He⁺ in a spherical cavity with a Robin wall: Temple and Lehmann bounds

In atomic units, H = −½∇² − 2/r acts in the 3D continuum region r < 3, with ∂ψ/∂r = −½ψ at r = 3. Enclose E, the lowest level with ℓ = 0. Levels are counted within that sector.

Bounds, including intermediate ones, are rounded outwards (lower ones down, upper ones up). Gaps and percentages come from the printed numbers.

If E < ρ ≤ E₂, the second level, then (H − E)(H − ρ) ≥ 0. That gives Temple's E ≥ ⟨H⟩ − variance/(ρ − ⟨H⟩) whenever ⟨H⟩ < ρ. A polynomial with one node whose local energy Hψ/ψ is proved to exceed −0.51 shows that E₂ does too. Rounding down, take ρ = −0.6.

Put r = 3x and write the radial function as f(x). On 0 < x < 1,
  Hf = [−x f″ − 2f′ − 12f]/(18x).
The measure is x² dx, and f needs f′(1) = −(3/2)f(1). The first four basis functions are
  f₁ = 5 − 3x,  Hf₁ = −3/x + 2
  f₂ = 7x − 5x²,  Hf₂ = −(7/9)/x − 3 + (10/3)x
  f₃ = 9x² − 7x³,  Hf₃ = −3 − (4/3)x + (14/3)x²
  f₄ = 11x³ − 9x⁴,  Hf₄ = −(22/3)x + (8/3)x² + 6x³
i, j | ⟨fᵢ, fⱼ⟩ | ⟨fᵢ, Hfⱼ⟩ | ⟨Hfᵢ, Hfⱼ⟩
1, 1 | 79/30 | −8/3 | 13/3
1, 2 | 41/20 | −7/4 | 43/18
2, 2 | 179/105 | −65/54 | 116/81
1, 3 | 5/3 | −77/60 | 23/15
2, 3 | 81/56 | −161/180 | 817/810
3, 3 | 319/252 | −13/20 | 107/135
1, 4 | 235/168 | −211/210 | 17/15
2, 4 | 5/4 | −881/1260 | 4531/5670
3, 4 | 403/360 | −41/84 | 656/945
4, 4 | 499/495 | −143/420 | 92/135

Alone, f₁ has ⟨H⟩ = −80/79 ≈ −1.013 and variance 0.6201. Subtracting 0.6201/0.413 ≈ 1.50 gives E ≥ −2.52.
The 2×2 secular equation 2601ε² + 4906ε + 1337 = 0 has roots −1.5557 and −0.33039 (rounded up), so E ≤ −1.5557. Lehmann's vector, which maximizes the Temple bound, is near
  f = 4f₁ − f₂ = 20 − 19x + 5x²,
  Hf = −(101/9)/x + 11 − (10/3)x,
with ⟨H⟩ = −56455/51858 ≈ −1.089 and variance 0.6974. Subtracting 0.6974/0.489 ≈ 1.43 gives E ≥ −2.52.
The 3×3 secular equation 6759ε³ + 6664ε² − 15568ε − 8190 = 0 has roots −1.8708, −0.47592 and 1.3609 (rounded up), so E ≤ −1.8708. Lehmann's vector is near
  f = 40f₁ − 6f₂ + f₃ = 200 − 162x + 39x² − 7x³,
  Hf = −(346/3)/x + 95 − (64/3)x + (14/3)x²,
with ⟨H⟩ ≈ −1.045 and variance 0.6530. Subtracting 0.6530/0.445 ≈ 1.47 gives E ≥ −2.52.
The 4×4 secular equation 43443ε⁴ − 145008ε³ − 339832ε² + 355568ε + 240944 = 0 has roots −1.9815, −0.49830, 1.2224 and 4.5955 (rounded up), so E ≤ −1.9815. Lehmann's vector is near
  f = 6f₁ − 16f₂ + 19f₃ − 8f₄ = 30 − 130x + 251x² − 221x³ + 72x⁴,
  Hf = −(50/9)/x + 3 − 20x + (202/3)x² − 48x³,
with ⟨H⟩ ≈ −1.4781 and variance 0.7184. Subtracting 0.7184/0.8781 ≈ 0.8181 gives E ≥ −2.297.

More polynomials close the gap, which is given relative to Δ = E₂ − E ≈ 1.50:
functions | Ritz upper | Temple with Ritz's vector | Lehmann lower | gap/Δ | seconds
1 | −1.0 | −2.6 | −2.6 | 1.1 | 0.002
2 | −1.55 | −3.34 | −2.52 | 0.65 | 0.004
3 | −1.87 | −3.07 | −2.52 | 0.43 | 0.002
4 | −1.98 | −2.37 | −2.29 | 0.21 | 0.005
6 | −2.0023 | −2.0085 | −2.0059 | 0.0024 | 0.009
8 | −2.0024535 | −2.0024736 | −2.0024627 | 6.1e-6 | 0.01
11 | −2.00245374181 | −2.00245374233 | −2.00245374201 | 1.3e-10 | 0.02

At ρ = −0.6, raising the lower bound from −2.29 to −2.00245374201 closes 93% of the 4-function gap.

The sector's lowest level of H + g/r is concave in g, with slope ⟨1/r⟩. Local-energy bounds put it above −1.809 at g = 0.1, above −2.207 at g = −0.1 and below −2.002 at g = 0. The two chords give 1.93 ≤ ⟨1/r⟩ ≤ 2.05.